Ground-state positivity for a compass model on a graph of six sites and nine bonds

Each site has a spin ½ with Pauli matrices X, Y, Z, and a string is a product of these. Without a trial state, bound ⟨O⟩ from below in every ground state, for
  (a) H = −4X₁X₂ − 4Y₁Y₃ − Z₂Z₄ − Y₂Y₅ − X₃X₄ − Z₃Z₅ − 4Z₃Z₆ − Y₄Y₅ − X₅X₆
    O = Z₃Z₆
  (b) H = −Y₁Y₂ − X₁X₃ − X₂X₄ − Z₂Z₅ − Y₃Y₄ − X₃X₅ − Z₃Z₆ − Z₄Z₅ − Y₅Y₆
    O = X₁X₃

Lower bounds are rounded down. Percentages come from the rounded numbers as printed.

(a) No operator A can lower a ground state's energy E₀, so ⟨A†[H, A]⟩ = ⟨A†(H − E₀)A⟩ ≥ 0. Write Re for the Hermitian part. Squares have nonnegative means in any state. Take
  A₁ = 3X₆ + 2iZ₃Y₆
    [H, A₁] = 16Y₁X₃Y₆ − 4Y₃X₄Y₆ − 24iZ₃Y₆ − 16X₆ + 4Z₃X₅Z₆
    Re(A₁†[H, A₁]) = −96 + 32Y₁Y₃ + 8X₃X₄ + 104Z₃Z₆ + 8X₅X₆
  A₂ = 4 − 4Y₁Y₃ − X₃X₄ − X₅X₆ + 4iY₁X₃Z₆ − iY₃X₄Z₆ + iZ₃X₅Y₆
    A₂†A₂ = 52 − 32Y₁Y₃ − 8X₃X₄ − 8X₅X₆ − 32Z₃Z₆
Let W = Re(A₁†[H, A₁]) + A₂†A₂, and compare it with O term by term:
operator | coefficient in W | in 72·O
Z₃Z₆ | 104 − 32 = 72 | 72
Y₁Y₃ | 32 − 32 = 0 | 0
X₃X₄ | 8 − 8 = 0 | 0
X₅X₆ | 8 − 8 = 0 | 0
1 | −96 + 52 = −44 | 0
So 72·O = W + 44. As ⟨W⟩ ≥ 0, ⟨O⟩ ≥ 11/18 ≥ 0.6111.

Numerically (uncertified) the mean is 0.801, of which the bound proves 76%.

(b) Take
  A₁ = 5Y₁ + 2iZ₁X₃
    [H, A₁] = 4X₁Y₂X₃ − 10iZ₁X₃ − 4Y₁ − 4Z₁Z₃Y₄ + 4Z₁Y₃Z₆
    Re(A₁†[H, A₁]) = −40 + 8Y₁Y₂ + 58X₁X₃ + 8Y₃Y₄ + 8Z₃Z₆
  A₂ = 7 − 3X₁X₃ − 5Y₃Y₄ − 5Z₃Z₆
    A₂² = 108 − 42X₁X₃ − 70Y₃Y₄ − 70Z₃Z₆
Let W = 9Re(A₁†[H, A₁]) + A₂²:
operator | in W | in 480·O
X₁X₃ | 9·58 − 42 = 480 | 480
Y₁Y₂ | 9·8 = 72 | 0
Y₃Y₄ | 9·8 − 70 = 2 | 0
Z₃Z₆ | 9·8 − 70 = 2 | 0
1 | 9·(−40) + 108 = −252 | 0
So 480·O = W + 252 − 72Y₁Y₂ − 2Y₃Y₄ − 2Z₃Z₆. As ⟨W⟩ ≥ 0 and no string's mean exceeds 1 in size, ⟨O⟩ ≥ (252 − 72 − 2 − 2)/480 = 11/30 ≥ 0.3666.

Numerically the least mean is 0.670, of which the bound proves 55%.